The order of the levels of a potential that changes its power

In the continuum in three dimensions, H = −∇² + V(r) (ħ = 1, mass ½), with V(r) = 0.5r³/(1 + r). A level's label starts with its number of radial nodes plus one. In what order do the lowest levels come, and how short a proof does each step have?

Bounds are rounded outwards (lower ones down, upper ones up), and each staircase's heights away from the curve that it bounds, sometimes with an extra margin. Gaps between levels come from the printed numbers.

At a fixed energy ε, the reduced radial function obeys w″ = Qw, with Q = ℓ(ℓ + 1)/r² + (V − ε). By Sturm's theorem its zeros count the sector's levels below ε, and raising Q can only remove zeros. So a staircase above Q can prove that one level is below ε, and a staircase below Q that the next is above. The table lists consecutive levels from a validated integration, with the running number of states, not counting spin. It then gives the uncertified kinetic energy, the gap to the next level, between the middles of their intervals and relative to the lower one's kinetic energy, a separating ε, and the fewest steps found for the two staircases, with at most 60 each and round radii.

level | E between | states | ⟨T⟩ | gap | ε | steps
1s | 1.7038 and 1.7039 | 1 | 0.920 | 133% | 2.3 | 4 + 3
1p | 2.930 and 2.931 | 4 | 1.57 | 80% | 3.6 | 8 + 3
1d | 4.1864 and 4.1865 | 9 | 2.23 | 2.1% | – | none found
2s | 4.2332 and 4.2333 | 10 | 2.25 | 55% | 4.8 | 7 + 3
1f | 5.4616 and 5.4617 | 17 | 2.90 | 1.7% | – | none found
2p | 5.5108 and 5.5109 | 20 | 2.92 | 42% | 6.1 | 14 + 3
1g | 6.7501 and 6.7502 | 29 | 3.57 | 1.4% | – | none found
2d | 6.7986 and 6.7987 | 34 | 3.59 | 0.87% | – | none found
3s | 6.8299 and 6.8300 | 35 | 3.60 | – | – | –

Three of these pairs of staircases are written out below. On a step of height ±k², let a be k times its length. Then y = w′/w becomes k(y + k tanh a)/(k + y tanh a) for +k², and k(y − k tan a)/(k + y tan a) for −k². w starts at zero, and the last step adds a zero if it's entered with y < −k. A wall is an infinitely high step, which starts w at zero or ends the count. Each row gives the radius where a step ends, its height (proved in interval arithmetic), a, the new y and the zeros so far. The proof itself uses unrounded a and y.

For 1p < 3.6, Q = 2/r² − 3.6 + 0.5r³/(1 + r), and a staircase above Q must give at least one zero:
r | height | a | y | zeros
0.43 | wall | – | ∞ | 0
0.8 | 7.25 | 0.9963 | 3.543 | 0
1.15 | −0.33 | 0.2011 | 1.518 | 0
2.05 | −1.71 | 1.177 | −0.4294 | 0
2.45 | −1.13 | 0.4252 | −1.115 | 0
2.95 | −0.12 | 0.1732 | −2.689 | 0
4.2 | 3.64 | 2.385 | 2.108 | 1
∞ | wall | – | – | 1

For 1d > 3.6, Q = 6/r² − 3.6 + 0.5r³/(1 + r), and a staircase below Q must give no zeros:
r | height | a | y | zeros
1.1 | 1.675 | 1.424 | 1.454 | 0
3.1 | −0.768 | 1.753 | −0.7756 | 0
∞ | 0.657 | – | k ≈ 0.8106 | 0

For 2s < 4.8, Q = 0.5r³/(1 + r) − 4.8, and a staircase above Q must give at least two zeros:
r | height | a | y | zeros
1.2 | −4.4 | 2.517 | −2.911 | 0
2.3 | −2.95 | 1.889 | 0.3743 | 1
2.65 | −2.25 | 0.5250 | −0.4321 | 1
3 | −1.42 | 0.4171 | −1.144 | 1
3.5 | −0.03 | 0.08660 | −2.716 | 1
4.7 | 4.31 | 2.491 | 2.301 | 2
∞ | wall | – | – | 2

For 1f > 4.8, Q = 12/r² − 4.8 + 0.5r³/(1 + r), and a staircase below Q must give no zeros:
r | height | a | y | zeros
1.4 | 1.894 | 1.927 | 1.436 | 0
3.4 | −0.691 | 1.663 | −0.5891 | 0
∞ | 0.704 | – | k ≈ 0.8390 | 0

For 2p < 6.1, Q = 2/r² − 6.1 + 0.5r³/(1 + r), and a staircase above Q must give at least two zeros:
r | height | a | y | zeros
0.275 | wall | – | ∞ | 0
0.51 | 20.36 | 1.060 | 5.742 | 0
0.72 | 1.64 | 0.2689 | 2.791 | 0
0.94 | −2.13 | 0.3211 | 1.409 | 0
1.2 | −3.62 | 0.4947 | 0.2737 | 0
1.95 | −4.31 | 1.557 | −14.23 | 0
2.7 | −3.16 | 1.333 | 0.6728 | 1
2.95 | −2.62 | 0.4047 | −0.01735 | 1
3.2 | −2 | 0.3536 | −0.5417 | 1
3.4 | −1.46 | 0.2417 | −0.9439 | 1
3.7 | −0.56 | 0.2245 | −1.566 | 1
4.1 | 0.78 | 0.3533 | −3.177 | 1
5.2 | 5.32 | 2.537 | 2.496 | 2
∞ | wall | – | – | 2

For 1g > 6.1, Q = 20/r² − 6.1 + 0.5r³/(1 + r), and a staircase below Q must give no zeros:
r | height | a | y | zeros
1.7 | 1.73 | 2.236 | 1.346 | 0
3.7 | −0.703 | 1.677 | −0.6552 | 0
∞ | 0.749 | – | k ≈ 0.8654 | 0